Bose–Bose mixture on the simple cubic lattice at filling 1/4 + 1/4

Each site of the infinite simple cubic lattice holds any number of bosons a and b, with n = n_a + n_b. A site has 6 neighbours.
H = −Σ_⟨ij⟩ K_ij + Σ u_i, with K_ij = a_i†a_j + ½b_i†b_j + h.c. and u = 6n_a(n_a − 1) + 12n_b(n_b − 1) + 24n_a n_b.
Bound e, the lowest energy per site at mean density ⟨n_a⟩ = 1/4 and ⟨n_b⟩ = 1/4.

Bounds and percentage ranges are rounded outwards (lower ends down, upper ends up). Gaps and other percentages come from the printed numbers.

Anderson's bound writes H as a sum of overlapping cluster Hamiltonians h, each at least its lowest level. A chemical potential handles the density: replacing u by v = u + 2n_a − n_b shifts e by 0.25. Each h conserves N = Σ n, so small N can be diagonalized (levels at or near the minimum are rounded down, to certified floors). For the tail of large N, h is bounded by a sum of one-site floors, since K_ij ≤ κ_i + κ_j with κ = n_a + ½n_b, and minimizing over the composition gives u ≥ 6n² − 6n_a − 12n_b. Of the coefficients of n_a and n_b, the lower is used for n.
A bond has h = −K₁₂ + (1/6)(v₁ + v₂). On |a, b⟩, |ab, 0⟩ (symmetrized) it is [1/6, −3/2; −3/2, 25/6]. For N = 0…4 the lowest levels, with their (N_a, N_b), are 0, −0.6667 (1, 0), −0.569 (2, 0), 0.536 (3, 0), 2.589 (4, 0). For whole n the floor is n² − (8/3)n ≥ 2n − 16/3 on each end, so h ≥ 2N − 32/3, which is at least −0.6667 from N = 5 on. So e ≥ −0.25 + 3 × (−0.6667) ≥ −2.251.

Trial states bound e from above. The best Gutzwiller product of one-site states that was found without phase separation has probabilities P(0), P(1), … ≈ 0.515, 0.470, 0.015, <0.001, … with |⟨a⟩| = 0.44 and |⟨b⟩| = 0.41. From its unrounded amplitudes, on-site energy 0.2502 and hopping −1.674 give e ≤ −1.423. Products of clusters of 2 sites, holding 1/6 of the bonds, give −1.431. Those of 3 sites, holding 2/9 of the bonds, give −1.434. Separating the species, each at density 1/2, in a cluster product, gives 1/2 × (−2.188) + 1/2 × (−0.860), or e ≤ −1.524.

In the table, a cluster's bonds first have equal weights within a class, each with its share of its ends. Then each u, n_a, n_b and bond gets its own weight. The chemical potential is optimized for every entry. Sectors up to the listed N are certified one by one, on symmetric states, which hold the lowest level by Perron–Frobenius. Gaps from the reweighted bounds to −1.524 are relative to T = 1.79, the size of the hopping energy in the phase-separated state.
clusters | sites | N ≤ | states in the largest sector | e ≥ (equal) | e ≥ (reweighted) | gap | seconds
bonds | 2 | 18 | 50 | −2.251 | −2.251 | 41% | 0.3
pairs of adjacent bonds | 3 | 8 | 117 | −1.873 | −1.866 | 19% | 0.3
4-rings | 4 | 10 | 428 | −1.854 | −1.854 | 18% | 0.5

At the optimum the 4-site cluster has N = 2. Thus −1.854 ≤ e ≤ −1.524, and the Gutzwiller bound is too high by 5.6% to 25% of T.

With the hopping scaled by s, using reweighted 4-rings:
s | e ≥ | Gutzwiller e ≤
1/4 | −0.421 | −0.301
1/2 | −0.878 | −0.641
3/4 | −1.358 | −1.018
5/4 | −2.360 | −1.853
3/2 | −2.876 | −2.302
2 | −3.924 | −3.242
As e is concave in s, the true hopping energy at s = 1 is at least (−3.924 + 1.524)/1 = −2.4 and at most (−1.524 + 0.421)/0.75 < −1.470.